Moment bounds for a linear bridge between two e_g² ions

The cluster has five orbitals and six electrons, with model parameters in eV:
- ion A: orbitals z² and x²−y² at ε = −9, with x²−y² raised by 1; U = 8, J = 1
- ligand L: orbital z at ε = 0; no interaction
- ion B: orbitals z² and x²−y² at ε = −9; U = 8, J = 1
Each atom has Σ εᵢnᵢ + U Σ nᵢ↑nᵢ↓, plus Kanamori's (U − 5J/2)nᵢnⱼ − 2J Sᵢ·Sⱼ + J(c†ᵢ↑c†ᵢ↓cⱼ↓cⱼ↑ + h.c.) for each pair of its orbitals. The hopping −t Σσ (c†ᵢσ cⱼσ + h.c.) has t = 1.5 for A(z²)–L(z) and B(z²)–L(z).

E(S) is this finite model's lowest energy with total spin S, measured from −25 eV, the rounded minimum without hopping. Do high-degree operators on single atoms or bilinears between atoms give the better lower bound?

Bounds are rounded outwards (lower ones down, upper ones up). Gaps and percentages come from the printed numbers, and those marked ≤ are rounded up.

Writing n(s) for n electrons with spin s, the interacting atoms have these lowest energies at and near their fillings:
- A: 1(1/2) at −9; 2(0) at −10.414; 2(1) at −12; 3(1/2) at −7
- B: 1(1/2) at −9; 2(0) at −11; 2(1) at −13; 3(1/2) at −8

Without hopping, a lowest state has 2(1) on A, 2(0) on L and 2(1) on B, at −12 − 13. With it, numerical eigenvectors give E(0) ≤ −0.9161, E(1) ≤ −0.8750 and E(2) ≤ −0.7787. For certified lower bounds we minimize ⟨H⟩ over symmetric moments that make ⟨X†Y⟩ positive semidefinite for X and Y in one list for the whole cluster, in a state annihilated by Σnᵢ − 6, by the total Sᶻ − S and S⁺, and by operators that lead to an impossible sector. The list always has 1, c, c† and the bilinears within each atom.

One route adds the bilinears between atoms, which gives the D, Q and G conditions. The other makes each interacting atom's density matrix positive, and adds the spin-½ parts of its cubic operators c†cc and quintic ones c†c†ccc, with adjoints, in which just one orbital, a hopping one, appears an odd number of times. For example, with A's orbitals numbered in order, the commutator of c₁↑ with that atom's energy is −9c₁↑ + 8n₁↓c₁↑ + 5n₂↑c₁↑ + 6n₂↓c₁↑ − S⁻₂c₁↓ + c†₁↓c₂↓c₂↑. Spin dressing adds Sᶻc↑ + S⁻c↓, with an ion's spin and another atom's hopping electron.

constraints | moments for each S | seconds | E(0) ≥ | E(1) ≥ | E(2) ≥ | gap/|E(0)|
atomic density matrices | 49, 91, 91 | 0.2 | −1.558 | −1.343 | −0.7788 | 70%
those + cubic | 81, 155, 155 | 0.3 | −0.9297 | −0.9107 | −0.7788 | 1.5%
those + cubic + quintic | 145, 283, 283 | 0.6 | −0.9238 | −0.9036 | −0.7788 | 0.84%
DQG | 76, 165, 165 | 0.2 | −0.9380 | −0.8751 | −0.7788 | 2.4%
DQG + atomic density matrices | 82, 175, 175 | 0.6 | −0.9380 | −0.8751 | −0.7788 | 2.4%
both routes | 162, 335, 335 | 0.8 | −0.9228 | −0.8751 | −0.7788 | 0.73%
both + spin dressing | 200, 421, 421 | 1.1 | −0.9176 | −0.8751 | −0.7788 | 0.16%

For the singlet, which hopping takes down to −0.916 eV, DQG leaves 2.8 times the gap that the atomic route does. The trial states put the triplet 41.1 meV above the singlet, and the table proves at least 41 meV. These are some uncertified optimal moments for S = 0, each rounded on its own, where a hop is Σσ (c†c + h.c.).

mean of | first row | with cubic | DQG | last row | trial state, symmetrized
electrons in A(z²) | 1.076 | 1.071 | 1.091 | 1.088 | 1.087
electrons in A(x²−y²) | 1.000 | 1.000 | 1.000 | 1.000 | 1.000
electrons in L(z) | 1.762 | 1.820 | 1.818 | 1.824 | 1.825
electrons in B(z²) | 1.075 | 1.058 | 1.091 | 1.088 | 1.087
electrons in B(x²−y²) | 1.086 | 1.050 | 1.000 | 1.000 | 1.000
spin squared on A | 1.905 | 1.899 | 1.871 | 1.881 | 1.882
spin squared on B | 1.798 | 1.838 | 1.871 | 1.881 | 1.882
hop A(z²)–L(z) | 0.915 | 0.627 | 0.637 | 0.618 | 0.615
hop L(z)–B(z²) | 0.915 | 0.634 | 0.637 | 0.618 | 0.615
spin product of A and B | −1.797 | −1.829 | −1.812 | −1.823 | −1.824

Scaling every hopping changes the comparison as follows, leaving out S = 2 (within 1 meV throughout).

S | factor | E(S) ≤ | with cubic | gap | DQG | gap
0 | 0.25 | −0.056352 | −0.056440 | 0.16% | −0.05649 | 0.24%
0 | 0.5 | −0.2265 | −0.2277 | 0.53% | −0.2285 | 0.88%
0 | 2 | −3.5599 | −3.701 | 4.0% | −3.6370 | 2.2%
0 | 4 | −11.1351 | −11.468 | 3.0% | −11.1982 | 0.57%
1 | 0.25 | −0.056112 | −0.05634 | 0.41% | −0.056113 | ≤0.01%
1 | 0.5 | −0.22292 | −0.2261 | 1.4% | −0.22293 | ≤0.01%
1 | 2 | −3.41879 | −3.585 | 4.9% | −3.41881 | ≤0.01%
1 | 4 | −11.05848 | −11.214 | 1.4% | −11.05850 | ≤0.01%